Covering a molecule with small reduced density matrices: 8 electrons in 7 orbitals of dichlorosilylene with its Cl1–Si–Cl3 angle at 125°

Dichlorosilylene (Cl₂Si, SMILES Cl[Si]Cl, with its heavy atoms numbered from the left), with its Cl1–Si–Cl3 angle set to 125°. It lies in the yz plane. Bond lengths in Å: Cl1–Si, Si–Cl3 2.05. We keep 8 electrons in 7 localized RHF/cc-pVDZ orbitals, and freeze the other 40. Filled in the mean field: 1 = σ(Si–Cl3), 2 = s(Si), 3 = px(Cl3), 4 = p(Cl3). Empty: 5 = px(Si), 6 = σ*(Cl1–Si), 7 = σ*(Si–Cl3).

H = Σ h_pq E_pq + ½ Σ (pq|rs)(E_pq E_rs − δ_qr E_ps), where E_pq = a_p†a_q + b_p†b_q, and a and b annihilate up and down electrons. Our bounds are for this finite model, defined by these rounded integrals, with h_pq = h_qp, (pq|rs) = (qp|rs) = (rs|pq) and all others zero. Repulsion integrals under 8 were replaced by their mean field. All energies are in millihartree.
h11 = −3737, h22 = −2381, h33 = −3183, h44 = −3195, h55 = −2157, h66 = −1847, h77 = −2397, h12 = −212, h14 = 37, h16 = −17, h17 = 306, h24 = 54, h26 = −104, h27 = −278, h35 = 173, h46 = −120, h47 = 16, h67 = 52
(11|11) = 623, (11|22) = 287, (11|33) = 460, (11|44) = 462, (11|55) = 299, (11|66) = 281, (11|77) = 407, (22|22) = 452, (22|33) = 223, (22|44) = 220, (22|55) = 362, (22|66) = 334, (22|77) = 334, (33|33) = 495, (33|44) = 450, (33|55) = 250, (33|66) = 223, (33|77) = 320, (44|44) = 512, (44|55) = 237, (44|66) = 226, (44|77) = 319, (55|55) = 355, (55|66) = 314, (55|77) = 314, (66|66) = 361, (66|77) = 307, (77|77) = 361
(12|12) = 10, (13|13) = 51, (14|14) = 49, (17|17) = 75, (25|25) = 75, (26|26) = 47, (27|27) = 47, (34|34) = 27, (35|35) = 27, (37|37) = 13, (46|46) = 15, (47|47) = 13, (56|56) = 21, (57|57) = 21, (67|67) = 22
(11|12) = 29, (11|17) = −75, (11|24) = −10, (11|26) = 13, (11|27) = 63, (11|35) = −28, (11|46) = 20, (11|67) = −12, (22|14) = −15, (22|17) = 50, (22|26) = 20, (22|27) = −20, (22|35) = 34, (22|46) = −21, (22|47) = −8, (22|67) = 22, (33|12) = 12, (33|17) = −83, (33|26) = 13, (33|27) = 45, (33|35) = −61, (33|46) = 37, (44|12) = 11, (44|16) = 8, (44|17) = −88, (44|26) = 16, (44|27) = 45, (44|35) = −54, (44|46) = 48, (55|12) = 9, (55|17) = 34, (55|26) = −10, (55|27) = 10, (55|35) = 28, (55|46) = −14, (66|12) = 9, (66|17) = 37, (66|26) = −21, (66|35) = 23, (66|46) = −21, (77|12) = 15, (77|27) = 21
(12|17) = 8, (12|27) = 19, (13|25) = 15, (13|37) = −14, (13|57) = 17, (14|26) = −12, (14|47) = −16, (14|67) = −14, (15|57) = 8, (16|67) = 9, (17|35) = 33, (17|46) = −24, (23|25) = 15, (25|37) = 8, (25|56) = −15, (25|57) = 15, (26|27) = 13, (26|67) = 10, (27|67) = −10, (35|46) = −15

We want to raise a lower bound on the energy E of the lowest singlet by treating small clusters of orbitals exactly. Which clusters should they be, and how much does it matter that they agree where they overlap? The variational 2-RDM (two-electron reduced density matrix) lower bound, or bootstrap, is a semidefinite program. Its unknowns are the one- and two-body moments (expectation values), and it minimizes ⟨H⟩ under conditions that the true state meets. The moments that it finds, the minimizer, need not be those of any state. They can be taken real, and averaged over spin rotations and the changes of orbitals' signs that leave H unchanged. We start with the sum rules ⟨N⟩ = 8, ⟨E_pq N⟩ = 8⟨E_pq⟩ and ⟨S²⟩ = 0, and with ⟨O†O⟩ ≥ 0 for every O that removes two electrons (the P condition), adds two (Q) or moves one (G). At each step we try several further conditions, and keep the cheapest that gains at least nine tenths as much as the best.

For orbital 1, say, α1 = a1†a1, β1 = b1†b1, α1′ = 1 − α1, n1 = E11, m1 = 2 − n1, S1 is its spin, and d1 projects on double occupation. A configuration lists the number of electrons in each orbital. The upper bound comes from a trial state, here the lowest singlet eigenvector, at −14802.671. Its main configurations, with their weights rounded down, are 2222000 96.3%, 2022200 1.9%, 1212101 0.32%, 0222002 0.21%, 2022002 0.21%, 2022020 0.19%. Numbers are computed in floating point unless they are called proved. Proved bounds are rounded outwards. Unproved energies and gains can be off by 1 in their last digit, as we round them so that they add up. Working uses the printed numbers, an expectation value given without working uses the unrounded moments, and a 0 may be a small number rounded.

Step 1. P, Q and G give −14804.535, which leaves a gap of 1.864. We show a few of the moments, rounded, in units of 10⁻⁴. We mostly pick ones that differ a lot from the trial state's, or that a test below depends on.
moment | meaning | trial state | minimizer
m1n7 | holes in σ(Si–Cl3) times electrons in σ*(Si–Cl3) | 142 | 183
m2m3 | holes in s(Si) times holes in px(Cl3) | 9 | 95
m2m4 | holes in s(Si) times holes in p(Cl3) | 5 | 73
m2n7 | holes in s(Si) times electrons in σ*(Si–Cl3) | 111 | 186
n5n7 | electrons in px(Si) times electrons in σ*(Si–Cl3) | 48 | 126
E62² | a pair from s(Si) to σ*(Cl1–Si) | −883 | −1073
E71² | a pair from σ(Si–Cl3) to σ*(Si–Cl3) | −925 | −1085
Against the trial state, the minimizer changes the terms of H that move no electrons by +3.35. Among the others, it saves most on moving a pair from σ(Si–Cl3) to σ*(Si–Cl3) (−1.20), then a pair from s(Si) to σ*(Cl1–Si) (−0.89), then two electrons from s(Si) and px(Cl3) to px(Si) and σ*(Si–Cl3) (−0.57).
With K = n5 + n6 + n7 electrons excited, ⟨K(K − 1)⟩/⟨K⟩ would be 1 for double excitations alone. It is 1.01 in the trial state and 1.47 in the minimizer, whose excitations come in larger bunches.

Erdahl's T1 condition is ⟨O†O + OO†⟩ ≥ 0 for any sum O of products of three annihilators. The three-body terms cancel. T2 is like T1, but for products of a creator followed by two annihilators. The negative eigenvalues of the whole T1 matrix, over spin orbitals, add up to −590 in those units, with most weight on products of the orbitals 127 (12%), 256 (8%), 225 (7%) and 257 (6%). Those of T2 add up to −3185, led by 2†25 (4%), 5†17 (3%), 2†46 (3%) and 7†26 (2%).

To find the numbered tests, we scan thousands of simple inequalities at the minimizer, and pick a few that it breaks, favouring short ones with a large estimated gain.

(1) This tests the amplitude for moving a pair from s(Si) to σ*(Cl1–Si) with the T2 operators u = b2†a4a6 and v = b6†a2a4, writing (u,v) for ⟨u†v + vu†⟩.
(u,u) = ⟨β2′α4α6 + β2α4′α6′⟩ = ⟨α4′ − β2′α4′ + β2′α6 − α4′α6⟩ = 25 − 19 + 36 − 23 = 19
(v,v) = ⟨α2α4β6′ + α2′α4′β6⟩ = ⟨1 − α2′ − α4′ − β6 + α2′α4′ + α2′β6 + α4′β6⟩ = 10000 − 262 − 25 − 47 + 17 + 36 + 12 = 9731
(u,v) = ⟨a6†b6†b2a2⟩ = −537
For O = 18u + v, (O,O) = 324(19) + 9731 + 36(−537) = −3445, which is impossible. The trial state gives 1129.

(2) X = α1′ + α2′ − α7 takes integer values, so X(X − 1) ≥ 0.
⟨½X(X − 1)⟩ = ⟨α7 + α1′α2′ − α1′α7 − α2′α7⟩ = 86 + 11 − 56 − 47 = −6, which is impossible. The trial state gives 3.

We can ask that a few orbitals have a positive reduced density matrix, with only the electron numbers and spins that the other orbitals can complete. Its higher moments are new unknowns, shared with any other condition on those orbitals.
A condition's cost is its number of Lagrange multipliers: one for an equation or inequality, and r(r + 1)/2 for each spin block with r rows, which makes 3724 for P, Q and G. Its least eigenvalue is that of its matrix at the current minimizer, in the moments' units, with a row for each distinct product of operators. Its gain is the rise in the bound when we add it and solve again. A density matrix has a row for each allowed state. Higher moments are chosen to make the least eigenvalue as large as possible, even where kept conditions share them.
We rank the small sets of orbitals by an estimate of their gain, and try the leading ones and a few others. Once we have kept two sets of four orbitals, we rank only sets of three, and try a set of four only if a test points to it or it was a runner-up in the last step.
condition | cost | least eigenvalue | gain
density matrix of {1,2,7} | 105 | −0.64 | 0.257
density matrix of {1,6,7} | 105 | −1.2 | 0.113
density matrix of {2,4,6} | 105 | −1.1 | 0.079
density matrix of {3,4,7} | 105 | 0.16 | 0.000
density matrix of {1,4,6,7} | 902 | −0.39 | 0.265
density matrix of {2,5,6,7} | 902 | −0.92 | 0.879
We keep the density matrix of {2,5,6,7}, and the gap falls to 0.985.

T2′ extends T2 by letting each of its two squares add its own single annihilators, on any of the same orbitals, to O. Braces limit O to some orbitals. Doublet or quartet limits O to that spin. An independent density matrix keeps its higher moments to itself, which matters only if it has two or more orbitals in common with another. Three-positivity is ⟨O†O⟩ ≥ 0 for every O with terms of degree one and three, with the three-body moments as new unknowns.
How much of that density matrix was needed? Each of these follows from it, and is tried in its place.
condition | cost | least eigenvalue | gain | part of its gain
T1 on {2,5,6,7} | 220 | −15 | 0.080 | 9%
quartet T2 on {2,5,6,7} | 300 | −2.3 | 0.003 | under 1%
density matrices of {2,5,6}, {2,5,7}, {2,6,7} and {5,6,7} | 420 | −0.84 | 0.110 | 13%
independent density matrices of {2,5,6}, {2,5,7}, {2,6,7} and {5,6,7} | 420 | – | 0.098 | 11%
T2′ on {2,5,6,7} | 2928 | −19 | 0.628 | 71%
T1 on {2,5,6,7} plus T2′ on {2,5,6,7} | 3148 | – | 0.628 | 71%
three-positivity on {2,5,6,7} | 5732 | −17 | 0.815 | 93%

Step 2. The unit is now 10⁻⁵.
moment | meaning | trial state | minimizer
n5 | electrons in px(Si) | 4835 | 5174
m2m4 | holes in s(Si) times holes in p(Cl3) | 47 | 278
m4n5 | holes in p(Cl3) times electrons in px(Si) | 152 | 317
m4n6 | holes in p(Cl3) times electrons in σ*(Cl1–Si) | 316 | 472
E71² | a pair from σ(Si–Cl3) to σ*(Si–Cl3) | −9252 | −10102

(3) This tests the amplitude for moving a pair from s(Si) to σ*(Cl1–Si) with the T2 operators u = b2†a4a6, v = b6†a4a6 and w = b6†a2a4.
(u,u) = ⟨β2′α4α6 + β2α4′α6′⟩ = ⟨α4′ − β2′α4′ + β2′α6 − α4′α6⟩ = 212
(v,v) = ⟨α4α6β6′ + α4′α6′β6⟩ = ⟨α6 − α4′α6 + α4′β6 − α6β6⟩ = 16
(w,w) = ⟨α2α4β6′ + α2′α4′β6⟩ = ⟨1 − α2′ − α4′ − β6 + α2′α4′ + α2′β6 + α4′β6⟩ = 97186
(u,v) = ⟨b6†b2α4′ − b6†b2α6⟩ = −40
(u,w) = ⟨a6†b6†b2a2⟩ = −4627
(v,w) = ⟨−a6†a2 + a6†a2α4′ + a6†a2β6⟩ = 1181
For O = 17u − 14v + w, (O,O) = 289(212) + 196(16) + 97186 − 476(−40) + 34(−4627) − 28(1181) = −9756, which is impossible. The trial state gives 10408.

(4) X = α5 + α6 − α4′ takes integer values, so X(X − 1) ≥ 0.
⟨½X(X − 1)⟩ = ⟨α4′ − α4′α5 − α4′α6 + α5α6⟩ = 206 − 88 − 184 + 41 = −25, which is impossible. The trial state gives 13.6.

condition | cost | least eigenvalue | gain if independent | gain
density matrix of {1,2,7} | 105 | −2.5 | 0.063 | 0.101
density matrix of {2,4,6} | 105 | −2.3 | 0.012 | 0.015
density matrix of {3,5,7} | 105 | −0.53 | 0.011 | 0.088
density matrix of {4,5,6} | 105 | −1.6 | 0.016 | 0.016
density matrix of {1,2,6,7} | 902 | −1.7 | 0.199 | 0.257
density matrix of {1,4,6,7} | 902 | −1.3 | 0.081 | 0.095
density matrix of {2,4,6,7} | 902 | −2.1 | 0.175 | 0.221
We keep the density matrix of {1,2,6,7}, and the gap falls to 0.728.

Step 3.
moment | meaning | trial state | minimizer
d5 | px(Si) doubly occupied | 2131 | 2247
m2m3 | holes in s(Si) times holes in px(Cl3) | 94 | 293
m2m4 | holes in s(Si) times holes in p(Cl3) | 47 | 209
S3·S5 | spin correlation of px(Cl3) and px(Si) | −407 | −424
E71² | a pair from σ(Si–Cl3) to σ*(Si–Cl3) | −9252 | −9909

The negative eigenvalues of T1 add up to −1064, led by 126 (10%), 357 (8%), 246 (8%) and 456 (5%). Those of T2 add up to −6834, led by 2†25 (4%), 7†26 (4%), 2†35 (3%) and 2†37 (3%).

(5) This tests the amplitude for moving two electrons from px(Cl3) and px(Si) to s(Si) and σ*(Si–Cl3) with the T2 operators u = b5†a3a5, v = b5†a2a7 and w = b7†a2a5.
(u,u) = ⟨α3α5β5′ + α3′α5′β5⟩ = ⟨α5 − α3′α5 + α3′β5 − α5β5⟩ = 2527 − 456 + 173 − 2247 = −3, which is already impossible
(v,v) = ⟨α2β5′α7 + α2′β5α7′⟩ = ⟨α7 + α2′β5 − α2′α7 − β5α7⟩ = 866 + 2063 − 364 − 145 = 2420
(w,w) = ⟨α2α5β7′ + α2′α5′β7⟩ = ⟨α5 − α2′α5 + α2′β7 − α5β7⟩ = 2527 − 2080 + 310 − 145 = 612
(u,v) = ⟨a2†a7†a5a3⟩ = −166
(u,w) = ⟨−a3†b7†b5a2⟩ = 85
(v,w) = ⟨−a7†b7†b5a5⟩ = −787
For O = 17u + v − w, (O,O) = 289(−3) + 2420 + 612 + 34(−166) − 34(85) − 2(−787) = −4795, which is impossible. The trial state gives 2174.

condition | cost | least eigenvalue | gain if independent | gain
density matrix of {2,3,5} | 105 | −0.33 | 0.001 | 0.036
density matrix of {2,4,6} | 105 | −0.72 | 0.002 | 0.004
density matrix of {3,5,6} | 105 | −0.27 | 0.001 | 0.001
density matrix of {3,5,7} | 105 | −0.56 | 0.012 | 0.057
density matrix of {2,3,5,7} | 902 | −1.5 | 0.112 | 0.268
density matrix of {2,4,6,7} | 902 | −1.2 | 0.069 | 0.100
We keep the density matrix of {2,3,5,7}, and the gap falls to 0.460.

Step 4. The unit is now 10⁻⁴.
moment | meaning | trial state | minimizer
n5 | electrons in px(Si) | 484 | 500
m2m4 | holes in s(Si) times holes in p(Cl3) | 5 | 17
m4n5 | holes in p(Cl3) times electrons in px(Si) | 15 | 27
E71² | a pair from σ(Si–Cl3) to σ*(Si–Cl3) | −925 | −972
E63E54 | electrons from px(Cl3) to σ*(Cl1–Si) and from p(Cl3) to px(Si) | −301 | −362
Against the trial state, the minimizer changes the terms of H that move no electrons by +1.28. Among the others, it saves most on moving a pair from σ(Si–Cl3) to σ*(Si–Cl3) (−0.35), then two electrons from px(Cl3) and p(Cl3) to px(Si) and σ*(Cl1–Si) (−0.16), then a pair from px(Cl3) to px(Si) (−0.13).

condition | cost | least eigenvalue | gain if independent | gain
density matrix of {1,2,3} | 105 | 0.07 | 0.000 | 0.000
density matrix of {1,2,4} | 105 | 0.09 | 0.000 | 0.000
density matrix of {1,3,4} | 105 | 0.12 | – | 0.000
density matrix of {2,4,6} | 105 | −0.06 | 0.003 | 0.003
density matrix of {2,4,6,7} | 902 | −0.09 | 0.072 | 0.102
We keep the density matrix of {2,4,6,7}, and the gap falls to 0.358.

In one more step we solve with 4 conditions, but the one that we would keep narrows the gap by only 2%. We stop without it.

These four additions cost 3608. Leaving out each addition in turn would lose 0.396, 0.135, 0.270 and 0.102. For comparison, P, Q and G would leave 1.308 with the density matrices of all triples at a cost of 3675, or 0.769 with all of T1 at a cost of 6958, or 0.029 with all of T2′ at a cost of 74781.

For the conditions that we kept, the Lagrange multipliers write H as a constant plus terms with nonnegative expectation values (a sum-of-squares certificate, too long to print). Rounding them and the trial state, checking in exact arithmetic and rounding the result outwards proves −14803.030 ≤ E ≤ −14802.670.
Evaluating the certificate in the trial state shows where the remaining gap is, rounded so as to add up: 0.015 in P, 0.065 in Q, 0.149 in G, 0.042 in the density matrix of {2,5,6,7}, 0.037 in the density matrix of {1,2,6,7}, 0.029 in the density matrix of {2,3,5,7} and 0.021 in the density matrix of {2,4,6,7}.